Three qubits on a triangle with XY exchange, and one mode with transverse coupling

With Pauli matrices X, Y, Z and an untruncated oscillator a, in units of a's quantum,
H = −0.5(X₁X₂ + Y₁Y₂ + X₁X₃ + Y₁Y₃ + X₂X₃ + Y₂Y₃) + a†a + 0.4(X₁ + X₂ + X₃)(a + a†).
Bound the ground energy E from below, by sums of squares and by constraints on the ground state's moments.

Bounds are rounded outwards (lower ones down, upper ones up). Gaps and percentages come from the printed numbers, unless stated otherwise.

H is real and commutes with X₁X₂X₃, Y₁Y₂Y₃(−1)^(a†a) and permutations of the qubits. A Ritz state with up to 16 quanta gives E ≤ −3.1092503, which is S ≈ 1.11 below the uncoupled level at −2.000. Dropping the square A†A with A = 0.4(X₁ + X₂ + X₃) + a leaves −0.48 − 0.82(X₁X₂ + X₁X₃ + X₂X₃) − 0.5(Y₁Y₂ + Y₁Y₃ + Y₂Y₃), so E ≥ −3.2317, a gap of 0.11 S.

Any other squares A†A may be dropped too, if what remains acts on the qubits alone. Letting A combine a, a† and qubit operators of the same symmetry gives −3.1168, closing 94% of that gap. Further terms in A, the best pair first, with the runners-up in brackets:
(X₁X₂a + X₁X₃a + X₂X₃a) and (X₁X₂a† + X₁X₃a† + X₂X₃a†): −3.10963, 99.7% closed (in their place, the pair with (Y₁Y₂a + Y₁Y₃a + Y₂Y₃a) would reach about −3.11257 and that with (Z₁Z₂a + Z₁Z₃a + Z₂Z₃a) −3.11505).

Allowing every A that is linear in the oscillator is the same as minimizing ⟨H⟩ over moments of degree 2 with all ⟨A†A⟩ ≥ 0, and gives −3.109292. An eigenstate also has ⟨[H, O]⟩ = 0, which that optimum violates. Of the most violated cases, these four gain most, with shares from unrounded bounds:
[H, X₁Y₂Y₃a] = −0.4Y₂Y₃ + 0.4i(X₁Y₂Z₃ + X₁Z₂Y₃) + i(Z₁Y₂a + Z₁Y₃a − Y₂Z₃a − Z₂Y₃a) − X₁Y₂Y₃a + 0.8i(X₁Y₂Z₃a² + X₁Y₂Z₃a†a + X₁Z₂Y₃a² + X₁Z₂Y₃a†a) has the mean 0.0022. Imposed alone, it closes 8.6% of what is left.
[H, X₁Z₂Z₃a] = −0.4Z₂Z₃ − 0.4i(X₁Y₂Z₃ + X₁Z₂Y₃) + i(Y₂Z₃a + Z₂Y₃a) − X₁Z₂Z₃a − 0.8i(X₁Y₂Z₃a² + X₁Y₂Z₃a†a + X₁Z₂Y₃a² + X₁Z₂Y₃a†a) has the mean −0.0020. Imposed alone, it closes 3.8% of what is left.
[H, X₁X₂a²] = −0.8(X₁a + X₂a) − 0.8X₁X₂X₃a − 2X₁X₂a² + i(X₁Z₂Y₃a² + Z₁X₂Y₃a²) has the mean 0.0028. Imposed alone, it closes 1.7% of what is left.
[H, iY₁Z₂a] = 0.4(Y₁Y₂ − Z₁Z₂) − 0.4iY₁Z₂X₃ + X₂a − iY₁Z₂a + Y₁X₂Y₃a − Y₁Y₂X₃a + Z₁Z₂X₃a + 0.8(Y₁Y₂a² + Y₁Y₂a†a − Z₁Z₂a² − Z₁Z₂a†a) has the mean 0.0021. Imposed alone, it closes under 1% of what is left.
A ground state has ⟨O†[H, O]⟩ ≥ 0 as well, since O cannot lower its energy. One case limits the fourth moment:
O = a²: ⟨0.8(X₁a†²a + X₂a†²a + X₃a†²a) + 2a†²a²⟩ ≤ 0.

In the table O runs over the products whose commutator fits the degree, and ⟨Oᵢ†[H, Oⱼ]⟩ is a positive matrix.
constraints | moments | lower bound | gap/S | time
degree 2: squares | 17 | −3.109292 | 3.8e-5 | 20 ms
and [H, O] | 17 | −3.109268 | 1.6e-5 | 20 ms
and O†[H, O] | 17 | −3.109268 | 1.6e-5 | 70 ms
degree 4: squares alone | 41 | −3.109292 | 3.8e-5 | 40 ms
and O†[H, O] for O = a² | 41 | −3.1092559 | 5.0e-6 | 40 ms
and [H, O] | 41 | −3.1092534 | 2.8e-6 | 40 ms
and O†[H, O] | 41 | −3.1092524* | 1.9e-6 | 0.4 s
*Proved, but the solver was too inaccurate to tell whether these constraints give more.
Squares of degree 4 alone gain nothing, as their quartic terms cannot cancel. The solver's residuals are bounded with the ground state's ‖aᵏψ‖ ≤ 1.2ᵏ, which follows from taking those powers for O. Maximizing ⟨H⟩ under the last row's constraints gives E ≤ −3.1092483 with no trial state.

With ⟨H⟩ held below the Ritz bound, the sixth row encloses these moments of the equal mixture of ground states:
moment | first row's optimum (uncertified) | proved
⟨X₁X₂⟩ | 0.944 | [0.9436, 0.9437]
⟨Y₁Y₂⟩ | 0.248 | [0.2481, 0.2482]
⟨X₁a⟩ | −1.087 | [−1.0872, −1.0871]
⟨a²⟩ | 1.305 | [1.3045, 1.3046]
⟨a†a⟩ | 1.288 | [1.2877, 1.2878]